A wire network of eight cells at flux 1/5 per square

· · 1 · ·
2 3 4 · 5
2 6 7 8 5

Equal digits mark the unit squares of one cell, and thin wires follow the cells' outlines. With f = 1/5 flux quanta per square, bound the lowest eigenvalue λ of (−i d/ds − a)², where a is the vector potential along a wire and junctions are Kirchhoff. In a superconductor, λ sets the Little–Parks shift of Tc.

Bounds are rounded outwards (lower ones down, upper ones up). Percentages come from the printed bounds.

From the picture's lower left corner, the junctions are at A(1, 2), B(2, 2), C(3, 2), D(1, 1), E(2, 1), F(3, 1), G(4, 1), H(1, 0), I(2, 0), J(3, 0), K(4, 0). A ring of length P whose flux is δ from an integer costs at least (2πδ/P)². Share out each wire's kinetic energy among rings:

cells enclosed | wires | P | flux | level | share | share×level ≥
1 | BC BC′ | 4 | 1/5 | π²/100 | 1/2 | 0.049
2 | AD AH DH | 6 | 2/5 | 4π²/225 | 1/4 | 0.043
5 | GK GK′ | 6 | 2/5 | 4π²/225 | 1/2 | 0.087
1, 4 | BC′ BE CF EF | 6 | 2/5 | 4π²/225 | 1/4 | 0.043
2, 3 | AB AH BE DE DH | 8 | 3/5 | π²/100 | 1/4 | 0.024
2, 6 | AD AH DE EI HI | 8 | 3/5 | π²/100 | 1/4 | 0.024
3, 4 | AB AD BC CF DE EF | 6 | 2/5 | 4π²/225 | 1/4 | 0.043
3, 6 | AB AD BE DH EI HI | 6 | 2/5 | 4π²/225 | 1/4 | 0.043
5, 8 | FG FJ GK′ JK | 8 | 3/5 | π²/100 | 1/2 | 0.049
6, 7 | DE DH EF FJ HI IJ | 6 | 2/5 | 4π²/225 | 1/4 | 0.043
7, 8 | EF EI FG GK IJ JK | 6 | 2/5 | 4π²/225 | 1/4 | 0.043
4, 7, 8 | BC BE CF EI FG GK IJ JK | 8 | 3/5 | π²/100 | 1/4 | 0.024
1, 2, 3, 4, 6, 7 | AB AH BC′ CF FJ HI IJ | 12 | 7/5 | π²/225 | 1/4 | 0.010

No wire's shares may exceed 1 in all, and each wire collects share×level from every ring through it. The phase θ is for later.

wire | cells beside it | ℓ | θ = 2πf∫x dy | share used | cost per probability
AB | 3 | 1 | 0 | 1 | 0.024 + 0.043 + 0.043 + 0.010 = 0.120
AD | 2, 3 | 1 | −2π/5 | 1 | 0.043 + 0.024 + 0.043 + 0.043 = 0.153
AH | 2 | 4 | 0 | 1 | 0.043 + 0.024 + 0.024 + 0.010 = 0.101
BC | 1, 4 | 1 | 0 | 1 | 0.049 + 0.043 + 0.024 = 0.116
BC′ | 1 | 3 | −2π/5 | 1 | 0.049 + 0.043 + 0.010 = 0.102
BE | 3, 4 | 1 | −4π/5 | 1 | 0.043 + 0.024 + 0.043 + 0.024 = 0.134
CF | 4 | 1 | −6π/5 | 1 | 0.043 + 0.043 + 0.024 + 0.010 = 0.120
DE | 3, 6 | 1 | 0 | 1 | 0.024 + 0.024 + 0.043 + 0.043 = 0.134
DH | 2, 6 | 1 | −2π/5 | 1 | 0.043 + 0.024 + 0.043 + 0.043 = 0.153
EF | 4, 7 | 1 | 0 | 1 | 0.043 + 0.043 + 0.043 + 0.043 = 0.172
EI | 6, 7 | 1 | −4π/5 | 1 | 0.024 + 0.043 + 0.043 + 0.024 = 0.134
FG | 8 | 1 | 0 | 1 | 0.049 + 0.043 + 0.024 = 0.116
FJ | 7, 8 | 1 | −6π/5 | 1 | 0.049 + 0.043 + 0.010 = 0.102
GK | 5, 8 | 1 | −8π/5 | 1 | 0.087 + 0.043 + 0.024 = 0.154
GK′ | 5 | 5 | −12π/5 | 1 | 0.087 + 0.049 = 0.136
HI | 6 | 1 | 0 | 1 | 0.024 + 0.043 + 0.043 + 0.010 = 0.120
IJ | 7 | 1 | 0 | 1 | 0.043 + 0.043 + 0.024 + 0.010 = 0.120
JK | 8 | 1 | 0 | 1 | 0.049 + 0.043 + 0.024 = 0.116

The cheapest wire bounds the whole, so λ ≥ 0.101, set by AH. From above, London's trial state has constant modulus. If its phase winds (0, 1, 0, 0, 0, 0, 0, 0) times around the cells, its loop currents 2πj obey Kirchhoff's equations, with lengths as resistances and winding − flux as the source:

4j₁ − j₄ = −1/5
6j₂ − j₃ − j₆ = 1 − 2/5
−j₂ + 4j₃ − j₄ − j₆ = −1/5
−j₁ − j₃ + 4j₄ − j₇ = −1/5
6j₅ − j₈ = −2/5
−j₂ − j₃ + 4j₆ − j₇ = −1/5
−j₄ − j₆ + 4j₇ − j₈ = −1/5
−j₅ − j₇ + 4j₈ = −1/5

Thus j ≈ (−0.0808, 0.0718, −0.0841, −0.1232, −0.0838, −0.0850, −0.1278, −0.1029), and Σj×(right side) ≈ 0.19736. Times 4π², over the total length 27, this gives λ ≤ 0.2886. The windings (0, 1, 0, 0, 1, 0, 0, 0) give the next-lowest value, 0.2987.

Solving on each wire gives an exact count. The levels below k² number Σ⌊kℓ/π⌋ plus the negative pivots of the Hermitian matrix with diagonal Σ cot kℓ and off-diagonals −Σexp(iθ)/sin kℓ.

Here every kℓ is below π, so only the pivots count.

k | pivots, A to K | count
0.4945 | 3.28, 4.30, 2.22, 3.48, 3.59, 3.88, 1.30, 2.07, 1.94, 1.31, 0.0034 | 0
0.4946 | 3.28, 4.30, 2.22, 3.48, 3.58, 3.88, 1.30, 2.07, 1.93, 1.29, −0.0039 | 1

The count gives 0.244530 ≤ λ ≤ 0.244630. The rings reach 41% of that upper bound, and London's exceeds it by 18%.

The three methods at this and other fields:

flux f | rings' bound, best shares | λ | London's bound | windings
1/20 | 0.0131 | 0.0221 to 0.0222 | 0.0224 | (0, 0, 0, 0, 0, 0, 0, 0)
1/10 | 0.0524 | 0.0855 to 0.0856 | 0.0894 | (0, 0, 0, 0, 0, 0, 0, 0)
1/5 | 0.111 | 0.244530 to 0.244630 | 0.289 | (0, 1, 0, 0, 0, 0, 0, 0)
3/10 | 0.121 | 0.233 to 0.234 | 0.351 | (0, 1, 0, 1, 1, 0, 0, 0)
2/5 | 0.0588 | 0.171 to 0.172 | 0.401 | (0, 1, 0, 1, 1, 1, 0, 0)
1/2 | 0.112 | 0.150 to 0.151 | 0.381 | (0, 1, 0, 1, 1, 1, 0, 1)